Landau levels with both Rashba and Dresselhaus coupling

An electron in the continuum plane has H = ½π² + 0.4(σ_xπ_y − σ_yπ_x) + 0.1(σ_xπ_x − σ_yπ_y), with π = p + 0.25(−y, x) for a field B = 0.5, Pauli matrices σ and ħ = m = e = 1. With n the Landau index, the parity (−1)ⁿσ_z is conserved. Enclose E, the second Landau level of parity −1.

Bounds, including intermediate ones, are rounded outwards (lower ones down, upper ones up). Relative gaps and percentages come from the printed numbers.

The state (n, σ_z) has energy ½(n + ½). The Rashba term joins (n, ↑) to (n + 1, ↓), with the squared element 2·0.5·0.4²(n + 1) = 0.16(n + 1). The Dresselhaus term joins (n, ↓) to (n + 1, ↑), with 0.01(n + 1). The sector is a chain with energies aᵢ and bonds bᵢ from i to i + 1:
i | n, spin | aᵢ | bᵢ²
0 | 0, ↓ | 0.25 | 0.01
1 | 1, ↑ | 0.75 | 0.32
2 | 2, ↓ | 1.25 | 0.03
3 | 3, ↑ | 1.75 | 0.64
4 | 4, ↓ | 2.25 | 0.05
5 | 5, ↑ | 2.75 | 0.96
6 | 6, ↓ | 3.25 | 0.07
7 | 7, ↑ | 3.75 | 1.28

Cutting the chain gives upper bounds. For lower bounds, Cauchy–Schwarz trades each bond b of the tail for shifts −w and −b²/w of its two sites. If the tail then stays above ε, there are at most as many levels below ε as negative pivots dᵢ = aᵢ − ε − bᵢ²/dᵢ₊₁.

Keep 3 sites, with w alternating between 0.031 and 0.36 from b₂ on. Site 3 becomes 1.75 − 0.36 − 0.03/0.031 ≥ 0.4222, and site 4 becomes 2.25 − 0.031 − 0.64/0.36 ≥ 0.4412. Every two sites these rise by 0.35 and 0.11. At ε = 0.4137:
  d₂ = 0.8363 − 0.031 ≈ 0.8053
  d₁ = 0.3363 − 0.32/0.8053 ≈ −0.0610674
  d₀ = −0.1637 + 0.01/0.0610674 ≈ 0.000053
With one negative pivot, E ≥ 0.4137. The plain cut at ε = 0.4219 has
  d₂ = 0.8281
  d₁ = 0.3281 − 0.32/0.8281 ≈ −0.058327
  d₀ = −0.1719 + 0.01/0.058327 ≈ −0.00045
With two negative pivots, E ≤ 0.4219.

Keep 6 sites, with w alternating between 0.35 and 0.024 from b₅ on. Site 6 becomes 3.25 − 0.024 − 0.96/0.35 ≥ 0.4831428, and site 7 becomes 3.75 − 0.35 − 0.07/0.024 ≥ 0.4833333. Every two sites these rise by 0.086 and 0.17. At ε = 0.4138359:
  d₅ = 2.3361641 − 0.35 ≈ 1.986
  d₄ = 1.8361641 − 0.05/1.986 ≈ 1.81099
  d₃ = 1.3361641 − 0.64/1.81099 ≈ 0.9827662
  d₂ = 0.8361641 − 0.03/0.9827662 ≈ 0.80563802
  d₁ = 0.3361641 − 0.32/0.80563802 ≈ −0.061036618
  d₀ = −0.1638359 + 0.01/0.061036618 ≈ 0.00000018
With one negative pivot, E ≥ 0.4138359. The plain cut at ε = 0.4138420 has
  d₅ = 2.336158
  d₄ = 1.836158 − 0.05/2.336158 ≈ 1.8147553
  d₃ = 1.336158 − 0.64/1.8147553 ≈ 0.9834934
  d₂ = 0.836158 − 0.03/0.9834934 ≈ 0.80565449
  d₁ = 0.336158 − 0.32/0.80565449 ≈ −0.061034598
  d₀ = −0.163842 + 0.01/0.061034598 ≈ −0.00000050
With two negative pivots, E ≤ 0.4138420.

In exact arithmetic, with gaps relative to the cyclotron energy 0.5:
sites | first w | lower | upper | relative gap | seconds
2 | 0.4 | 0.41 | 0.77 | 0.72 | 0.04
3 | 0.031 | 0.4137 | 0.4219 | 0.016 | 0.03
4 | 0.36 | 0.4137 | 0.4160 | 0.0046 | 0.03
5 | 0.026 | 0.413834 | 0.413876 | 8.4e-5 | 0.03
6 | 0.35 | 0.4138359 | 0.4138420 | 1.2e-5 | 0.04
8 | 0.34 | 0.4138361091 | 0.4138361150 | 1.2e-8 | 0.04

The eigenstate's weights on sites 0 to 5 are about 0.19775, 0.53081, 0.26170, 0.00813, 0.00159 and 2.0e-5 (uncertified). They give ⟨σ_z⟩ ≈ 0.078. Second-order perturbation theory from site 1 gives 0.75 + 0.01/0.5 − 0.32/0.5 ≈ 0.130, which is below the best lower bound by 57% of 0.5.

The first three levels of each parity:
parity | level | lower | upper
+1 | 1 | 0.02324 | 0.02325
+1 | 2 | 0.71623 | 0.71624
+1 | 3 | 1.00611 | 1.00612
−1 | 1 | 0.20643 | 0.20644
−1 | 2 | 0.41383 | 0.41384
−1 | 3 | 1.12722 | 1.12723
The ground level has parity +1, and the first gap lies between 0.18318 and 0.18320.